Free energy of a lattice gas with plaquette interactions

Each site of the infinite square lattice is empty (0) or occupied (1). Every 2×2 block has Boltzmann weight 1 with no particle or four particles; 2 with one particle, just a diagonal pair or three particles; and is otherwise forbidden. Bound κ = lim Z^(1/N), where Z sums these weights on a rectangle of N sites with free boundaries. The free energy per site is −kT ln κ.

Bounds are rounded outwards (lower ones down, upper ones up). Gaps and percentages come from the printed numbers.

Let λₙ and μₙ be the growth factors of Z per row on an open strip and on a cylinder, with rows of n sites. Building Z column by column instead uses a matrix S that is symmetric, because the weights are mirror symmetric. Rayleigh's principle for S, with half of a strip as trial vector, gives κ^(n−m) ≥ λₙ/λₘ for odd m < n, and tr Sⁿ gives κⁿ ≤ μₙ for even n (Calkin–Wilf).

Each growth factor is the top eigenvalue of a transfer matrix T. Rows equivalent under spatial symmetry or exchanging 0 with 1 form one class. Entry (i, j) sums the weights of all rows of class j that can follow one of class i. Rows that are forbidden, or that nothing can follow, are left out.

Strip of 1, on 0 alone: λ₁ = 2.
Strip of 2, on 00, 01: T = [1 4; 4 2], so λ₂ = (3 + √65)/2 ≈ 5.5311.
Cylinder of 2, joined both ways round, on 00, 01: T = [1 8; 8 4], so μ₂ = (5 + √265)/2 ≈ 10.639.
Strip of 3, on 000, 001, 010: T = [1 4 8; 2 8 4; 8 8 4] has the characteristic factor x³ − 13x² − 60x + 288, so λ₃ ≈ 15.657.
Cylinder of 3, on 000, 001: T = [1 12; 4 16], so μ₃ = (17 + √417)/2 ≈ 18.710.
Strip of 4, on 0000, 0001, 0010, 0011, 0101, 0110: T = [1 4 8 0 16 4; 2 4 20 4 8 0; 4 20 8 0 8 8; 0 8 0 0 8 16; 16 16 16 8 8 0; 4 0 16 16 0 0] maps (33, 35, 41, 26, 54, 27) to (1473, 1562, 1808, 1144, 2384, 1204), so 1144/26 ≤ λ₄ ≤ 1473/33. Numerically, λ₄ ≈ 44.306.
Cylinder of 4, on 0000, 0001, 0011, 0101: T = [1 16 0 32; 4 48 0 16; 0 0 32 0; 32 64 0 16] has the characteristic factor x³ − 65x² − 1280x + 34048, so μ₄ ≈ 75.951.
Strip of 5, on 00000, 00001, 00010, 00011, 00100, 00101, 00110, 01001, 01010, 01110: T = [1 4 8 0 4 16 0 16 32 4; 2 4 12 4 8 32 8 8 16 0; 4 12 32 8 8 24 0 16 16 8; 0 4 8 4 0 8 8 32 16 8; 4 16 16 0 0 0 0 32 16 32; 8 32 24 8 0 16 16 16 16 16; 0 8 0 8 0 16 32 16 0 0; 8 8 16 32 16 16 16 16 0 0; 32 32 32 32 16 32 0 0 16 16; 4 0 16 16 32 32 0 0 16 0] maps (17, 17, 23, 15, 20, 24, 10, 18, 34, 21) to (2193, 2134, 2864, 1872, 2500, 3064, 1248, 2272, 4272, 2628), so 2864/23 ≤ λ₅ ≤ 2193/17. Numerically, λ₅ ≈ 125.88.
Cylinder of 6, on 000000, 000001, 000011, 000101, 000111, 001001, 001011, 010101: T = [1 24 0 96 0 48 0 128; 4 64 0 208 16 64 0 64; 0 0 48 0 0 0 192 0; 16 208 0 256 64 64 0 64; 0 32 0 128 32 128 0 64; 16 128 0 128 128 128 0 0; 0 0 192 0 0 0 192 0; 128 384 0 384 192 0 0 64], so μ₆ ≈ 591.13.

Each eigenvalue lies between a Rayleigh quotient and the largest ratio (Tv)ᵢ/vᵢ of a positive vector (Collatz–Wielandt), and what follows uses those enclosures unrounded, or the exact values. The table skips some odd n, takes the best m, and gives the least gap so far in ln κ over the estimated entropy, Δ ≈ 0.40 per site.
n | m | κ ≥ | κ ≤ | gap/Δ | time
2 | 1 | 2.7655 | 3.2619 | 41% | <0.01 s
3 | 1 | 2.7979 | – | 38% | <0.01 s
4 | 3 | 2.8297 | 2.9522 | 11% | <0.01 s
5 | 3 | 2.8353 | – | 10% | <0.01 s
6 | 5 | 2.8437 | 2.8970 | 4.6% | <0.01 s
8 | 7 | 2.8486 | 2.8788 | 2.6% | <0.01 s
10 | 9 | 2.8511 | 2.8706 | 1.7% | <0.01 s
12 | 11 | 2.8525 | 2.8662 | 1.2% | 0.03 s
14 | 13 | 2.8534 | 2.8636 | 0.89% | 0.1 s
16 | 15 | 2.8540 | 2.8619 | 0.69% | 0.7 s

Parity matters here: μ₃^(1/3) = 2.655 is below κ.

Altogether 1.0487 ≤ ln κ ≤ 1.0515. Averaging each interaction independently, like Pauling, gives κ ≈ 2 × 11/8 = 2.7500, whose logarithm lies 9.3% of Δ below the lower bound.